Certified correlations of the spin-(1, ½) XXZ chain with rhombic anisotropy

Each cell n ∈ ℤ has spins aₙ and bₙ of lengths 1 and ½ (ħ = 1), and

H = Σₙ [aˣₙbˣₙ + aʸₙbʸₙ + bˣₙaˣₙ₊₁ + bʸₙaʸₙ₊₁ + 3 (aᶻₙbᶻₙ + bᶻₙaᶻₙ₊₁) − 0.25 [(aˣₙ)² − (aʸₙ)²]].

Bound the mean of O = aᶻₙbᶻₙ, averaged over n, in every ground state, and then other correlations.

Bounds, including those on probabilities, are rounded outwards (lower ones down, upper ones up). Widths and probabilities come from the printed bounds.

The spectrum of O runs from −0.5 to 0.5. A matrix-product state of bond dimension χ = 16 has energy at most U = −3.17616 per cell. A ground state of H is a trial state for H + tΣₙO, so if that operator's energy is at least L(t), then t⟨O⟩ ≥ L(t) − U.

For t = 2, that operator is the sum of the translates of

K = 0.52 (aˣ₁bˣ₁ + aʸ₁bʸ₁) + 0.48 (aˣ₂bˣ₂ + aʸ₂bʸ₂) + 0.5 (bˣ₁aˣ₂ + bʸ₁aʸ₂) + 0.5 (bˣ₂aˣ₃ + bʸ₂aʸ₃) + 0.88 aᶻ₁bᶻ₁ + 4.12 aᶻ₂bᶻ₂ + 2.96 bᶻ₁aᶻ₂ + 0.04 bᶻ₂aᶻ₃ − 0.02 [(aˣ₁)² − (aʸ₁)²] − 0.23 [(aˣ₂)² − (aʸ₂)²].

The sectors of K begin at −4.141 for even parity under Π(−1)^(s − m) and −4.125 for odd. So ⟨O⟩ ≥ (−4.141 + 3.17616)/2 ≥ −0.483.

For t = −1, take

K = 0.46 (aˣ₁bˣ₁ + aʸ₁bʸ₁) + 0.54 (aˣ₂bˣ₂ + aʸ₂bʸ₂) + 0.44 (bˣ₁aˣ₂ + bʸ₁aʸ₂) + 0.56 (bˣ₂aˣ₃ + bʸ₂aʸ₃) + 0.06 aᶻ₁bᶻ₁ + 1.94 aᶻ₂bᶻ₂ + 2.2 bᶻ₁aᶻ₂ + 0.8 bᶻ₂aᶻ₃ − 0.21 [(aˣ₂)² − (aʸ₂)²] − 0.04 [(aˣ₃)² − (aʸ₃)²].

The sectors of K begin at −2.727 for even parity and −2.711 for odd. So ⟨O⟩ ≤ (−2.727 + 3.17616)/(−1) ≤ −0.449.

Averaged over translations, any state's density matrix on the consecutive sites a₁, b₁, a₂, b₂, a₃, b₃ (written a₁…b₃) has equal marginals on its first and last four spins. Minimizing the energy over all such matrices, at round values of t picked with hindsight from the optimization below, gives:

t | L(t) | ⟨O⟩
−1 | −2.7144 | ≤ −0.4617
−0.5 | −2.9435 | ≤ −0.4653
−0.2 | −3.08311 | ≤ −0.4652
0.2 | −3.27125 | ≥ −0.4755
0.5 | −3.4136 | ≥ −0.4749
1 | −3.6524 | ≥ −0.4763

With t optimized for each side, and shown rounded, the interval closes as follows. Each row rests on separate certificates, which are not printed. Widths are fractions of the operator's spectral range.

best cluster tried of each length, by L(0) | L(0) | best t (lower, upper) | ⟨O⟩ | width | time
a₁b₁a₂ | −3.225 | 5.6, −1.73 | −0.491 to −0.420 | 7.1% | 0.03 s
a₁…b₂ | −3.200 | 2.8, −1.28 | −0.486 to −0.431 | 5.5% | 0.04 s
a₁…a₃ | −3.1800 | 0.92, −0.66 | −0.479 to −0.458 | 2.1% | 0.1 s
a₁…b₃ | −3.17694 | 0.387, −0.329 | −0.4746 to −0.4659 | 0.87% | 1 s

Without any U, a₁…b₃ allows −0.5 to 0.5; with U = −3.01 (χ = 1), −0.5 to −0.368; with U = −3.17545 (χ = 2), −0.477 to −0.464.

The same method bounds other means. The last two columns, from the density matrix that gives L(0) and from the trial state, are uncertified.

operator | spectral range | proved on a₁…b₃ | width | at L(0) | trial state
aˣₙbˣₙ + aʸₙbʸₙ | 1.414 | −0.182 to −0.150 | 2.3% | −0.166 | −0.165
aᶻₙbᶻₙ | 1 | −0.4746 to −0.4659 | 0.87% | −0.4704 | −0.4710
(aˣₙ)² − (aʸₙ)² | 2 | 0.065 to 0.113 | 2.4% | 0.089 | 0.084
(aᶻₙ)² | 1 | 0.9686 to 0.9762 | 0.76% | 0.9725 | 0.9730
aˣₙbˣₙ | 1 | −0.096 to −0.078 | 1.8% | −0.087 | −0.086
aʸₙbʸₙ | 1 | −0.087 to −0.071 | 1.6% | −0.079 | −0.079
aˣₙaˣₙ₊₁ | 2 | 0.011 to 0.042 | 1.6% | 0.026 | 0.020
aᶻₙaᶻₙ₊₁ | 2 | 0.926 to 0.945 | 0.95% | 0.936 | 0.937
aʸₙaʸₙ₊₁ | 2 | −0.007 to 0.018 | 1.3% | 0.005 | 0.010

These averages over n have consequences. The spin aₙ has z component 0 with mean probability 2.3 to 3.2%. The sign of ⟨aʸₙaʸₙ₊₁⟩ stays open.